12 repelling beads joined by 11 springs into a tree

Classical beads a to l move in a plane. Each of the springs ab, bc, bk, bl, cd, ch, de, df, dg, hi, hj has the energy r²/2, and each of the 66 pairs of beads adds −ln r, r being their distance. Springs can cross. Enclose the lowest energy E₀.

Bounds are rounded outwards (lower ones down, upper ones up), the best c down, and energies in other dimensions up. Unless stated otherwise, gaps come from the printed bounds.

For any w > 0, −ln r ≥ m(w) − wr²/2 with m = (1 + ln w)/2, and equality at w = 1/r². Giving each pair a weight w leaves Σ m(w) plus a quadratic form in the positions, with the matrix Ω = L − L(w), where L is the springs' graph Laplacian and L(w) that of the weights. So Ω ⪰ 0 proves E₀ ≥ Σ m(w).

Equal weights. The degrees are 1, 4, 3, 4, 1, 1, 1, 3, 1, 1, 1, 1, and det(λ − L) = λ(λ − 1)⁵(λ − 4)(λ² − 5λ + 1)(λ³ − 8λ² + 14λ − 3). Its lowest nonzero root, 0.2087, must cover the eigenvalue 12w of L(w), so w = 0.01739 (rounded down) and E₀ ≥ −100.72.

Paths. There are 11, 18, 16, 21 pairs at graph distances D = 1, 2, 3, 4. Try w = c/D². By Cauchy–Schwarz a pair's r² is at most D times the sum of r² along a shortest path, so it loads each spring there by c/D, shared equally among such paths. The loads, divided by c, are
bc cd: 1 + 5/2 + 11/3 + 15/4 = 10.9167
ch: 1 + 4/2 + 10/3 + 12/4 = 9.3333
ab bk bl de df dg: 1 + 3/2 + 2/3 + 5/4 = 4.4167
hi hj: 1 + 2/2 + 2/3 + 6/4 = 4.1667
Loads up to 1 keep Ω ⪰ 0, so c ≈ 0.09160. The unrounded c gives m ≈ −0.6951, −1.3883, −1.7938, −2.0814 and E₀ ≥ −105.05. Testing Ω directly allows c = 0.1505, for −88.67.

Free weights. E is convex in the Gram matrix of the beads, so its minimum in 11 dimensions is easy to find, and its unrounded distances give the best w, here rounded down.
pairs | D | r | w | m | r in 2D
ab bk bl de df dg | 1 | 1.842 | 0.294 | −0.1121 | 1.69–2.04
bc cd | 1 | 3.790 | 0.0696 | −0.8325 | 3.82
ch | 1 | 3.249 | 0.0947 | −0.6785 | 3.26
hi hj | 1 | 1.783 | 0.314 | −0.0792 | 1.77
ac ce cf cg ck cl | 2 | 5.242 | 0.0363 | −1.1580 | 4.95–5.86
ak al ef eg fg kl | 2 | 2.290 | 0.19 | −0.3304 | 1.80–2.85
bd | 2 | 6.856 | 0.0212 | −1.4269 | 6.92
bh dh | 2 | 5.952 | 0.0282 | −1.2842 | 5.99
ci cj | 2 | 4.840 | 0.0426 | −1.0780 | 4.86
ij | 2 | 1.959 | 0.26 | −0.1735 | 1.84
ad be bf bg dk dl | 3 | 8.144 | 0.015 | −1.5999 | 7.34–8.81
ah eh fh gh hk hl | 3 | 7.217 | 0.0192 | −1.4764 | 6.33–7.83
bi bj di dj | 3 | 7.288 | 0.0188 | −1.4869 | 6.89–7.76
ae af ag ek el fk fl gk gl | 4 | 9.366 | 0.0113 | −1.7415 | 7.37–10.61
ai aj ei ej fi fj gi gj ik il jk jl | 4 | 8.449 | 0.014 | −1.6343 | 6.80–9.57
Ω has the diagonal 0.194, 2.916, 2.463, 2.916, 0.194, 0.194, 0.194, 2.106, 0.262, 0.262, 0.194, 0.194, and exact elimination finds only the positive pivots 0.194, 0.342, 0.593, 1.93, 0.004, 0.004, 0.004, 0.106, 0.001, 0.0004, 0.002. So E₀ ≥ −78.13. Weights of 14 digits (0.02 s) give −78.03, and with the best of 150 descents in 2D,
−78.03 ≤ E₀ ≤ −77.29.

Relative to the spring energy, which the virial theorem fixes at 33, the gap is 71% with equal weights, 84% with paths, 34% with the best c and 2.2% with free weights. The relaxed optimum spans 7 dimensions (numerically), with Σx² = 150, 87.7, 2.62, 2.62, 2.62, 2.62, 1.92 along its principal axes. The trial has Σx² = 157, 95.8. Of the gap, from unrounded values, under 0.1% is the quadratic form Ω, and the tangents lose over 99.9%, led by the rows of ak (41.8%), ai (19.3%) and ae (13.2%). The best energies found in 1D (−66.46) and in 3D (−77.92) obey the same bound.